A particle in a floor plan of 13 rectangles

· A · · ·
B C · D ·
E F G H I
J K L · ·
M · · · ·

The columns are 3, 3, 3, 1 and 1 wide, and the rows, from the top, 2, 2, 1, 1 and 4 high. Bound the lowest eigenvalue λ of the continuum −∇² in the lettered region, with ψ = 0 on its walls. How is the kinetic energy shared between the directions?

Bounds, including the ranges in percent, are rounded outwards (lower ones down, upper ones up). Gaps and those ranges come from the printed bounds.

Enlarging the region lowers λ, so the enclosing 11×10 box gives λ ≥ π²(1/121 + 1/100) ≥ 0.1802. Rounding it into a disc of the same area 52 also lowers it (Faber–Krahn), so λ ≥ 2.4048²π/52 ≥ 0.3493. Along a wall-to-wall chord of length ℓ, the kinetic energy is at least π²/ℓ² per unit probability. Summed over the axis-parallel chords through a point, 1/ℓ² is 1/121 + 1/64 = 185/7744 in E; 1/81 + 1/64 = 145/5184 in J; 1/121 + 1/36 = 157/4356 in F; 1/81 + 1/36 = 13/324 in K; 1/64 + 1/36 = 25/576 in B; 1/36 + 1/36 = 1/18 in C; and no less in A, D, G, H, I, L and M. So λ ≥ 185π²/7744 ≥ 0.2357.

The inscribed 6×4 rectangle BCEFJK gives λ ≤ 13π²/144 ≤ 0.8911. A better trial state mixes the normalized ground states of four rectangles, each extended by zero: u₁ on BCEFJK (6×4, level 0.8911), u₂ on BEJM (3×8, level 1.251), u₃ on ACFK (3×6, level 1.371) and u₄ on EFGJKL (9×2, level 2.590). Where they overlap, (∫uᵢuⱼ, ∫∇uᵢ·∇uⱼ) is (0.360, 0.155) for u₁u₂; (0.486, 0.267) for u₁u₃; (0.486, 0.360) for u₁u₄; (0.207, 0.0573) for u₂u₄; (0.256, 0.102) for u₃u₄. These are rounded to the safe side, and ψ = 10u₁ + 3u₂ + 2u₃ + u₄ has ∫ψ² ≥ 167.026 and ∫|∇ψ|² ≤ 136.3748, so λ ≤ 0.8165.

Hersch's method gives each shared edge its own number p, and adds p∫ψ² over that edge to the energy on one side and −p∫ψ² on the other, which changes nothing in total. Each rectangle then separates into intervals with these Robin coefficients at their ends (∞ at walls), and λ is at least the lowest rectangle's level. The table gives each interval's two coefficients and its ground state, with rounded constants and coordinates measured within the rectangle, and adds up the exact levels, each rounded down.

rectangle | x ends: ground state | y ends: ground state | level ≥
A | (∞, ∞): sin(πx/3) | (−0.76, ∞): sinh(0.658(2−y)) | 1.096 − 0.433 = 0.663
B | (∞, −0.22): sin(0.325x) | (−0.06, ∞): sin(0.745(2−y)) | 0.105 + 0.555 = 0.660
C | (0.22, ∞): sin(0.635(3−x)) | (0.02, 0.76): cos(0.510y − 0.039) | 0.402 + 0.259 = 0.661
D | (∞, ∞): sin(πx) | (−3.03, ∞): sinh(3.03(2−y)) | 9.869 − 9.181 = 0.688
E | (∞, 0.1): sin(0.580x) | (0.29, 0.06): cos(0.573y − 0.47) | 0.336 + 0.328 = 0.664
F | (−0.1, 1.67): sin(0.363(3−x) + 0.21) | (0.69, −0.02): cos(0.730y − 0.76) | 0.131 + 0.532 = 0.663
G | (−1.67, 2.32): sinh(1.67(3−x) + 0.91) | (0.56, ∞): sin(1.86(1−y)) | −2.789 + 3.470 = 0.681
H | (−2.32, 3.04): sinh(2.31(1−x) + 1.0) | (∞, 3.03): sin(2.46y) | −5.354 + 6.050 = 0.696
I | (−3.04, ∞): sinh(3.03(1−x)) | (∞, ∞): sin(πy) | −9.155 + 9.869 = 0.714
J | (∞, 0.46): sin(0.714x) | (0.66, −0.29): sin(0.399y + 0.54) | 0.510 + 0.158 = 0.668
K | (−0.46, 0.75): sinh(0.444(3−x) + 0.68) | (∞, −0.69): sin(0.935y) | −0.197 + 0.874 = 0.677
L | (−0.75, ∞): sinh(0.732(3−x)) | (∞, −0.56): sin(1.10y) | −0.536 + 1.209 = 0.673
M | (∞, ∞): sin(πx/3) | (∞, −0.66): sinh(0.653y) | 1.096 − 0.427 = 0.669

Hence λ ≥ 0.660, set by B. Subdividing tightens this. Each row below uses the optimal p on its grid for the lower bound, and Rayleigh–Ritz with piecewise biquadratic functions for the upper one. Graded parts grow as 1:3:5:… from both ends.

parts per side | numbers p | functions | lower | upper | gap/upper | time
1 | 15 | 31 | 0.664 | 0.736 | 9.8% | 8 ms
2 equal | 82 | 165 | 0.683 | 0.724 | 5.7% | 20 ms
4 equal | 372 | 745 | 0.699 | 0.719 | 2.8% | 50 ms
8 equal | 1576 | 3153 | 0.7089 | 0.7175 | 1.2% | 0.2 s
8 graded | 1576 | 3153 | 0.7125 | 0.7167 | 0.59% | 0.2 s
16 graded | 6480 | 12961 | 0.7153 | 0.7166 | 0.18% | 0.9 s

The certificate's 0.660 closes 85% of the gap between Faber–Krahn's 0.3493 and the upper bound 0.7166.

Let T be the ground state's kinetic energy along the x axis. Multiplying that term by t is the same as dividing lengths along the axis by √t, and the new level is at most 0.7166 + (t − 1)T.

t | lower | upper | hence
0.25 | 0.37773 | 0.37873 | T ≤ 0.452
0.64 | 0.5821 | 0.5841 | T ≤ 0.374
0.81 | 0.6480 | 0.6500 | T ≤ 0.362
1.21 | 0.7825 | 0.7846 | T ≥ 0.313
1.44 | 0.8523 | 0.8544 | T ≥ 0.308
4 | 1.4971 | 1.4999 | T ≥ 0.260

With 0.7153 ≤ λ ≤ 0.7166, T is 43% to 51% of λ along x (the best trial state has 46.9%).